Sharing out the kinetic energy in H₈⁷⁺ as a piece of the honeycomb lattice

Nuclei 1–8, each of charge 1, are fixed in the xy plane at (0,2), (2,2), (3,1), (3,3), (5,1), (5,3), (6,0) and (6,4), with x in units of 0.3 and y in units of 0.3√3. An electron in ℝ³, at distances r₁, …, r₈ from them, has H = −½Δ − 1/r₁ − … − 1/r₈ in atomic units. How well do fragments of fewer than 8 nuclei bound its ground energy E from below?

Bounds are rounded outwards (lower ones down, upper ones up). Gaps, and the percentages of them closed, come from the printed bounds.

The point group C₂v makes the sites within {3,4}, {5,6} and {7,8} equivalent. The distances are
site | to 1 | to 2 | to 3 | to 4 | to 5 | to 6 | to 7 | to 8
1 | 0 | 0.6 | 1.04 | 1.04 | 1.59 | 1.59 | 2.08 | 2.08
2 | 0.6 | 0 | 0.6 | 0.6 | 1.04 | 1.04 | 1.59 | 1.59
3 | 1.04 | 0.6 | 0 | 1.04 | 0.6 | 1.2 | 1.04 | 1.8
5 | 1.59 | 1.04 | 0.6 | 1.2 | 0 | 1.04 | 0.6 | 1.59
7 | 2.08 | 1.59 | 1.04 | 1.8 | 0.6 | 1.59 | 0 | 2.08

If H is an average of Hamiltonians with charges on fewer sites, E is at least the average of their ground energies, since H's ground state is a trial state for each of these fragments. If each fragment's weight is shared among its images under C₂v, it's enough to match the total charges 1 on {1}, 1 on {2}, 2 on {3,4}, 2 on {5,6} and 2 on {7,8}. Single atoms do best with charge 8 each and the weights 1/8, 1/8, 1/4, 1/4 and 1/4, which gives E ≥ −32. For more sites, a search with linear programs picks weights, and charges in steps of 0.5. Beyond pairs it skips some sets of sites, favouring the most spread out. Pairs are certified in spheroidal coordinates, larger fragments by Birman–Schwinger.

With nearest-neighbour pairs:
−½Δ − 5/r₁ − 3/r₂ (sites 0.6 apart) ≥ −17.81, weight 1/5
−½Δ − 3/r₂ − 5/r₃ (sites 0.6 apart) ≥ −17.81, weight 2/15
−½Δ − 5/r₃ − 3/r₅ (sites 0.6 apart) ≥ −17.81, weight 4/15
−½Δ − 3/r₅ − 5/r₇ (sites 0.6 apart) ≥ −17.81, weight 2/5
The charges add up: (1/5)(5) = 1 on {1}; (1/5)(3) + (2/15)(3) = 1 on {2}; (2/15)(5) + (4/15)(5) = 2 on {3,4}; (4/15)(3) + (2/5)(3) = 2 on {5,6}; (2/5)(5) = 2 on {7,8}. So E ≥ −(1/5)(17.81) − (2/15)(17.81) − (4/15)(17.81) − (2/5)(17.81) ≥ −17.81.

With all pairs:
−½Δ − 4/r₁ − 4/r₅ (sites 1.59 apart) ≥ −10.67, weight 1/4
−½Δ − 4/r₂ − 4/r₇ (sites 1.59 apart) ≥ −10.67, weight 1/4
−½Δ − 4/r₃ − 4/r₆ (sites 1.2 apart) ≥ −11.79, weight 1/4
−½Δ − 4/r₃ − 4/r₈ (sites 1.8 apart) ≥ −10.30, weight 1/4
The charges add up: (1/4)(4) = 1 on {1}; (1/4)(4) = 1 on {2}; (1/4)(4) + (1/4)(4) = 2 on {3,4}; (1/4)(4) + (1/4)(4) = 2 on {5,6}; (1/4)(4) + (1/4)(4) = 2 on {7,8}. So E ≥ −(1/4)(10.67) − (1/4)(10.67) − (1/4)(11.79) − (1/4)(10.30) ≥ −10.86.

With triples:
−½Δ − 2/r₁ − 2.5/r₃ − 2.5/r₄ (sites 1.04, 1.04, 1.04 apart) ≥ −8.36, weight 2/355
−½Δ − 2.5/r₁ − 3/r₃ − 3/r₄ ≥ −10.87, weight 36/355
−½Δ − 3/r₁ − 2.5/r₅ − 2.5/r₆ (sites 1.59, 1.59, 1.04 apart) ≥ −8.26, weight 87/355
−½Δ − 2.5/r₂ − 2.5/r₅ − 3/r₈ (sites 1.04, 1.59, 1.59 apart) ≥ −8.26, weight 22/71
−½Δ − 2.5/r₂ − 2.5/r₇ − 2.5/r₈ (sites 1.59, 1.59, 2.08 apart) ≥ −6.61, weight 32/355
−½Δ − 2.5/r₃ − 3/r₄ − 2.5/r₇ (sites 1.04, 1.04, 1.8 apart) ≥ −9.04, weight 88/355
The charges add up: (2/355)(2) + (36/355)(2.5) + (87/355)(3) = 1 on {1}; (22/71)(2.5) + (32/355)(2.5) = 1 on {2}; (2/355)(5) + (36/355)(6) + (88/355)(5.5) = 2 on {3,4}; (87/355)(5) + (22/71)(2.5) = 2 on {5,6}; (22/71)(3) + (32/355)(5) + (88/355)(2.5) = 2 on {7,8}. So E ≥ −(2/355)(8.36) − (36/355)(10.87) − (87/355)(8.26) − (22/71)(8.26) − (32/355)(6.61) − (88/355)(9.04) ≥ −8.57.

With quadruples:
−½Δ − 1.5/r₁ − 1.5/r₂ − 2/r₅ − 2/r₆ (sites 0.6, 1.59, 1.59, 1.04, 1.04, 1.04 apart) ≥ −7.32, weight 6/53
−½Δ − 1.5/r₁ − 2/r₂ − 2/r₅ − 2/r₆ ≥ −8.26, weight 19/53
−½Δ − 1/r₁ − 2/r₂ − 2/r₅ − 2.5/r₈ (sites 0.6, 1.59, 2.08, 1.04, 1.59, 1.59 apart) ≥ −7.16, weight 3/53
−½Δ − 2.5/r₁ − 2/r₃ − 2.5/r₄ − 3/r₇ (sites 1.04, 1.04, 2.08, 1.04, 1.04, 1.8 apart) ≥ −10.35, weight 5/53
−½Δ − 2/r₃ − 2/r₄ − 2/r₇ − 2/r₈ (sites 1.04, 1.04, 1.8, 1.8, 1.04, 2.08 apart) ≥ −7.51, weight 33/106
−½Δ − 2.5/r₃ − 2.5/r₄ − 2.5/r₇ − 2.5/r₈ ≥ −10.05, weight 7/106
The charges add up: (6/53)(1.5) + (19/53)(1.5) + (3/53)(1) + (5/53)(2.5) = 1 on {1}; (6/53)(1.5) + (19/53)(2) + (3/53)(2) = 1 on {2}; (5/53)(4.5) + (33/106)(4) + (7/106)(5) = 2 on {3,4}; (6/53)(4) + (19/53)(4) + (3/53)(2) = 2 on {5,6}; (3/53)(2.5) + (5/53)(3) + (33/106)(4) + (7/106)(5) = 2 on {7,8}. So E ≥ −(6/53)(7.32) − (19/53)(8.26) − (3/53)(7.16) − (5/53)(10.35) − (33/106)(7.51) − (7/106)(10.05) ≥ −8.18.

All 8 nuclei together, with 11 Sturmian shells each, give −7.8086 ≤ E ≤ −7.8028 in 2.1 s. Gaps are measured from −7.8028.
fragments | site sets tried | lower | gap/(−E) | previous gap closed | added time
atoms | 5 | −32 | 310% | – | –
nearest-neighbour pairs | 4 | −17.81 | 128% | 59% | 0.2 s
all pairs | 16 | −10.86 | 39% | 69% | 0.3 s
triples | 14 | −8.57 | 9.8% | 75% | 24 s
quadruples | 13 | −8.18 | 4.8% | 51% | 39 s

By weight, the chosen pairs are 1.55 apart, against 1.23 over all 28 pairs. Searching again without one pair and its equivalents takes −10.86 to −11.06 for {1,5}, −11.06 for {3,8}, −10.95 for {2,7} and −10.95 for {3,6}. The pair bound lets each fragment choose its own state, with these uncertified moments:
state | ⟨−½Δ⟩ | ⟨1/r⟩ at 1 | ⟨1/r⟩ at 2 | ⟨1/r⟩ at 3,4 | ⟨1/r⟩ at 5,6 | ⟨1/r⟩ at 7,8
{1,5}, charges 4, 4 | 7.44 | 2.26 | – | – | 2.26 | –
{2,7}, charges 4, 4 | 7.44 | – | 2.26 | – | – | 2.26
{3,6}, charges 4, 4 | 7.03 | – | – | 2.35 | 2.35 | –
{3,8}, charges 4, 4 | 7.65 | – | – | 2.24 | – | 2.24
all 8 | 2.2 | 1.02 | 1.69 | 1.53 | 1.30 | 0.797
On average they pay 7.39 of kinetic energy for 18.3 of attraction, where the real state pays 2.2 for 10.0.

The nuclei repel by at least 27.36, so the −17.81 from nearest-neighbour pairs, unlike the atoms' bound, puts this geometry above −0.5, the energy of hydrogen and 7 distant bare nuclei.